A spin-6 Bose gas with collision energies 0, 1, 2, 3, 4, 6, 6: bounds for all particle numbers

N bosons of spin f = 6 share one spatial mode, so each has 13 states. With n_F the number of pairs of total spin F = 0, 2, 4, 6, 8, 10, 12,
H = n₂ + 2 n₄ + 3 n₆ + 4 n₈ + 6 n₁₀ + 6 n₁₂.
Bound the ground-state energy E_N for every N, and the energy per pair e = lim 2E_N/N².

Bounds are rounded outwards (lower ones down, upper ones up), and the certificate's constant and x_F terms down. Gaps and percentages come from the printed numbers.

The energy per pair is linear in the fractions x_F of pairs with each F, and any condensate bounds it from above. In one Zeeman state the x_F are squared Clebsch–Gordan coefficients, and the energies are about 6 for |6⟩, 6 for |5⟩, 5.323 for |4⟩, 4.859 for |3⟩, 4.477 for |2⟩, 4.185 for |1⟩ and 4.039 for |0⟩. The lowest has x = (1/13, 14/143, 252/2431, 400/3553, 350/2717, 15876/96577, 30492/96577). Among all superpositions of two Zeeman states, the following have the two lowest interior minima. The state √p |6⟩ + √(1 − p) |−6⟩ has 6 p² + 6 (1 − p)² + (75856/29393) p(1 − p), which is 107143/29393 ≤ 3.6452 at p = 1/2. The state √p |1⟩ + √(1 − p) |−1⟩ has at most 4.18540 p² + 4.18540 (1 − p)² + 7.14396 p(1 − p), which is at most 3.8787 at p = 1/2. A search over all 13 amplitudes finds nothing below the best of these, so e ≤ 3.6452, with x ≈ (0.07692, 0.24176, 0.14399, 0.03406, 0.00318, 0.00009, 0.50000).

For k = 1, …, 12, the rank-k multipole's square, N + 2 Σ R_k(F) n_F with the 6j symbol R_k(F) = 13{6 6 F; 6 6 k}, isn't negative. So G_k = Σ R_k(F) x_F ≥ −1/(N − 1), which tends to 0. Minimizing over the x_F under such conditions bounds e from below. Start from e ≥ 0 at x₀ = 1, and each time impose the violated one that gains most. Only the closest runners-up are named, and bounds come from the unrounded minima.
1. G₁ = (−42 x₀ − 39 x₂ − 32 x₄ − 21 x₆ − 6 x₈ + 13 x₁₀ + 36 x₁₂)/42 is −1 there. Imposing G₁ ≥ 0 gives e ≥ 3.2307, at x₀ = 6/13 and x₁₂ = 7/13. In its place, G₃ (which was −1.0) would give 1.8837, G₅ (which was −1.0) would give 1.1994 and G₁₁ (which was −1.0) would give 1.0000.
2. G₅ = (−5236 x₀ − 578 x₂ + 2320 x₄ − 903 x₆ − 930 x₈ + 1749 x₁₀ + 484 x₁₂)/5236 is −7/17 there. Imposing G₅ ≥ 0 gives e ≥ 3.6049, at x₂ ≈ 0.4717, x₄ ≈ 0.0092 and x₁₂ ≈ 0.5191. In its place, G₁₁ (which was −0.46) would give 3.5999, G₃ (which was −0.25) would give 3.5514 and G₇ (which was −0.46) would give 3.4992.
3. G₃ = (−308 x₀ − 184 x₂ + 19 x₄ + 140 x₆ + 58 x₈ − 132 x₁₀ + 121 x₁₂)/308 is −0.0773 there. Imposing G₃ ≥ 0 gives e ≥ 3.6156, at x₀ ≈ 0.135, x₂ ≈ 0.129, x₄ ≈ 0.232 and x₁₂ ≈ 0.504. In its place, G₁₀ (which was −0.17) would give 3.6121.
4. G₇ = (−106590 x₀ + 36822 x₂ − 6935 x₄ − 8145 x₆ + 8145 x₈ + 29425 x₁₀ + 1089 x₁₂)/106590 is −0.10 there. Imposing G₇ ≥ 0 gives e ≥ 3.6435, at x₀ ≈ 0.077, x₂ ≈ 0.243, x₄ ≈ 0.143, x₆ ≈ 0.036 and x₁₂ ≈ 0.501. In its place, G₉ (which was −0.15) would give 3.6435.
All 12 now hold. As Σ x_F = 1,
x₂ + 2 x₄ + 3 x₆ + 4 x₈ + 6 x₁₀ + 6 x₁₂ ≥ 3.6435 + 2.2378 G₁ + 0.025996 G₅ + 1.1023 G₃ + 0.27741 G₇ + 0.45202 x₈ + 2.05099 x₁₀,
so for every N, 3.6435 N(N − 1) − 3.643506 N ≤ 2E_N ≤ (107143/29393) N(N − 1). This certificate is rounded.

Unrounded, the best condensate has, for k ≤ 8, G₁ = 0, G₂ ≈ 0.63, G₃ = 0, G₄ ≈ 0.21, G₅ = 0, G₆ ≈ 0.034, G₇ = 0, G₈ ≈ 0.0024. With its energy rounded up to 3.6452, the excess of 0.0017 over 3.6435 comes from the certificate's terms (multiplier times value in the unrounded state), led by 0.45202·0.00318 for x₈ (85%) and 2.05099·9.32×10⁻⁵ for x₁₀ (11%). The other 4% is rounding.

Any q of the bosons have at least the q-particle ground energy, so that energy per pair also bounds e. It can be taken for the plain H, or after subtracting the best multiples of the G_k.
q | levels | e ≥, plain | e ≥, with G_k | gap | time
2 | 7 | 0.0000 | 3.6435 | 0.21% | 2 ms
3 | 25 | 2.5309 | 3.6437 | 0.18% | 0.2 s
4 | 86 | 2.5309 | 3.6445 | 0.086% | 0.7 s
6 | 676 | 2.9932 | 3.6448 | 0.049% | 4 s
Gaps are shares of 58/13 − 3.6452, the gain over the mean pair energy. So 3.6448 ≤ e ≤ 3.6452, with the lower bound from the row q = 6, whose own certificate isn't printed. With the energy capped at that upper bound, the linear program proves that the optimal condensate has 0.076 ≤ x₀ and a spin per boson, √(42 G₁), of at most 0.16.

At finite N, the bounds on E_N are:
N | ≥ (same certificate) | ≥ (linear program at this N) | ≤ (diagonalization) | ≤ (condensate)
4 | 14.5 | 14.5 | 15.2 | 21.9
5 | 27.3 | 27.3 | 30.0 | 36.5
6 | 43.7 | 43.7 | 44.9 | 54.7
8 | 87.4 | 87.4 | 89.2 | 102.1
9 | 114.7 | 114.7 | 118.4 | 131.3